A one-dimensional cluster ABCD with contact forces

The real line holds one particle A of mass 1, one particle B of mass 1, one particle C of mass 2 and one particle D of mass 4. H = Σpᵢ²/2mᵢ + Σgᵢⱼδ(xᵢ − xⱼ) over six pairs (ħ = 1), where g(AB) = −1, g(AC) = −2, g(AD) = −3, g(BC) = −3, g(BD) = −1 and g(CD) = −2. Is ABCD stable, and where is the bottom E of its spectrum?

Decimal bounds, including those on the margin of stability, are rounded outwards (lower ones down, upper ones up). Percentages come from the printed bounds.

A pair of reduced mass μ has the cusp exp(−κ|x|), with κ = −μg: κ(AB) = 1 × 1/2 = 1/2, κ(AC) = 2 × 2/3 = 4/3, κ(AD) = 3 × 4/5 = 12/5, κ(BC) = 3 × 2/3 = 2, κ(BD) = 1 × 4/5 = 4/5 and κ(CD) = 2 × 4/3 = 8/3. So AB is bound at −½ × 1/2 × 1 = −1/4, AC is bound at −½ × 4/3 × 2 = −4/3, AD is bound at −½ × 12/5 × 3 = −18/5, BC is bound at −½ × 2 × 3 = −3, BD is bound at −½ × 4/5 × 1 = −2/5 and CD is bound at −½ × 8/3 × 2 = −8/3.

Hall–Post: the internal kinetic energy is the sum of the pairs' relative ones with weights (mᵢ + mⱼ)/8, and each weight divides that pair's energy. That gives E ≥ −(1/4)/(1/4) − (4/3)/(3/8) − (18/5)/(5/8) − 3/(3/8) − (2/5)/(5/8) − (8/3)/(3/4) = −1013/45 ≥ −22.5112.

Barta: E is at least the least Hψ/ψ of any positive ψ. The product ψ of the six cusps cancels every δ, and decays in each gap at the rate a = Σκ of the pairs spanning it. With vᵢ = −∂ᵢ ln ψ/mᵢ, the twelve orderings up to reflection have
ordering | a | v | Hψ/ψ = −Σ½mv² | probability
ABCD | 127/30, 98/15, 88/15 | −127/30, −23/10, 1/3, 22/15 | −14417/900 | 0.0692
ABDC | 127/30, 98/15, 6 | −127/30, −23/10, 2/15, 3 | −18577/900 | 0.0677
ACBD | 127/30, 227/30, 88/15 | −127/30, −5/3, 17/10, 22/15 | −15737/900 | 0.0597
ACDB | 127/30, 227/30, 33/10 | −127/30, −5/3, 16/15, 33/10 | −17513/900 | 0.1062
ADBC | 127/30, 53/10, 6 | −127/30, −4/15, −7/10, 3 | −16513/900 | 0.0834
ADCB | 127/30, 53/10, 33/10 | −127/30, −4/15, 1, 33/10 | −13993/900 | 0.1516
BACD | 33/10, 98/15, 88/15 | −33/10, −97/30, 1/3, 22/15 | −13577/900 | 0.0888
BADC | 33/10, 98/15, 6 | −33/10, −97/30, 2/15, 3 | −17737/900 | 0.0868
BCAD | 33/10, 53/10, 88/15 | −33/10, −1, −17/30, 22/15 | −9817/900 | 0.1094
BDAC | 33/10, 227/30, 6 | −33/10, −16/15, 47/30, 3 | −16153/900 | 0.0749
CABD | 6, 227/30, 88/15 | −3, −47/30, 17/10, 22/15 | −14377/900 | 0.0421
CBAD | 6, 53/10, 88/15 | −3, 7/10, −17/30, 22/15 | −12337/900 | 0.0602
The least value, in ABDC, proves E ≥ −18577/900 ≥ −20.6412. The probabilities go as 1/Πa, and averaging with their unrounded values gives E ≤ −16.5889.

The v need not be a gradient. Squaring ∂ᵢ + mᵢvᵢ proves E ≥ −max Σ½mv² whenever the separation speeds of two neighbours, before and after their exchange, add up to at least −2g: 2 for AB, 4 for AC, 6 for AD, 6 for BC, 2 for BD and 4 for CD. The optimum rounds to this, with v reversed and negated in mirror images.
ordering | v | Σ½mv²
ABCD | −4.1, −2.56, 0.17, 1.59 | 16.7669
ABDC | −3.88, −1.98, 0.12, 2.7 | 16.8062
ACBD | −4.04, −1.72, 1.55, 1.49 | 16.76065
ACDB | −4.06, −1.43, 0.98, 3.04 | 16.8283
ADBC | −3.9, −0.38, −0.48, 2.97 | 16.8299
ADCB | −4.07, −0.46, 1.13, 3.68 | 16.75375
BACD | −3.58, −3.12, 0.05, 1.66 | 16.7891
BADC | −3.18, −3.08, 0.24, 2.63 | 16.8315
BCAD | −4.01, −1.39, −0.56, 1.83 | 16.82675
BDAC | −2.98, −1.11, 1.57, 2.94 | 16.78045
CABD | −3.13, −1.45, 1.44, 1.57 | 16.81475
CBAD | −3.22, 0.16, −0.73, 1.75 | 16.77265
In ADCB, for instance, AD has 3.61 + 2.39 = 6 with DACB, DC has 1.59 + 2.41 = 4 with ACDB and CB has 2.55 + 3.45 = 6 with ADBC. Hence E ≥ −16.8315.

For an upper bound, let the rate in a gap depend freely on the two groups that it separates: a = 4.1 for A–BCD, 3.4 for B–ACD, 5.9 for C–ABD, 6.3 for D–ABC, 6.5 for AB–CD, 7.5 for AC–BD and 5.7 for AD–BC.
ordering | probability | v | Σ½mv² | contacts Σga
ABCD | 0.0702 | −4.1, −2.4, 0.1, 1.575 | 16.26 | −4.1 − 19.5 − 12.6 = −36.2
ABDC | 0.0749 | −4.1, −2.4, 0.15, 2.95 | 20.03 | −4.1 − 6.5 − 11.8 = −22.4
ACBD | 0.0608 | −4.1, −1.7, 1.2, 1.575 | 16.98 | −8.2 − 22.5 − 6.3 = −37
ACDB | 0.1127 | −4.1, −1.7, 1.025, 3.4 | 19.18 | −8.2 − 15 − 3.4 = −26.6
ADBC | 0.0854 | −4.1, −0.4, −0.2, 2.95 | 17.45 | −12.3 − 5.7 − 17.7 = −35.7
ADCB | 0.1483 | −4.1, −0.4, 1.15, 3.4 | 15.83 | −12.3 − 11.4 − 10.2 = −33.9
BACD | 0.0846 | −3.4, −3.1, 0.1, 1.575 | 15.56 | −3.4 − 13 − 12.6 = −29
BADC | 0.0904 | −3.4, −3.1, 0.15, 2.95 | 19.33 | −3.4 − 19.5 − 11.8 = −34.7
BCAD | 0.0965 | −3.4, −1.15, −0.6, 1.575 | 12.24 | −10.2 − 11.4 − 18.9 = −40.5
BDAC | 0.0783 | −3.4, −1.025, 1.6, 2.95 | 17.86 | −3.4 − 22.5 − 11.8 = −37.7
CABD | 0.0423 | −2.95, −1.6, 1.2, 1.575 | 15.66 | −11.8 − 7.5 − 6.3 = −25.6
CBAD | 0.0556 | −2.95, 0.2, −0.6, 1.575 | 13.86 | −17.7 − 5.7 − 18.9 = −42.3
The unrounded entries give E ≤ −16.6782, and sums of 3, 8 and 24 such functions give −16.6966, −16.7179 and −16.7296 (0.58 s).

Against E ≤ −16.7296, relative gaps are 35% for Hall–Post, 23% for Barta and 0.40% for the unrounded v, whose bound is −16.7972 (20 ms). Uncertified, the optimum's multipliers (and the trial state) give probability 0.142 (0.145) to ADCB, 0.122 (0.116) to ACDB and 0.101 (0.096) to BADC, the trial state's three likeliest orderings, while ⟨δ⟩ is 1.83 (1.83) for AB, 2.57 (2.53) for AC, 3.11 (3.09) for AD, 2.61 (2.59) for BC, 2.21 (2.24) for BD and 3.63 (3.64) for CD.

The same bound on the fragments gives thresholds of at least −9.9903 for B + ACD, at least −7.5599 for A + BCD, −33/5 for AD + BC, at least −5.4678 for D + ABC, at least −4.8696 for C + ABD, −35/12 for AB + CD and −26/15 for AC + BD. So ABCD is stable, by at least 6.7393, or about 40% of |E|.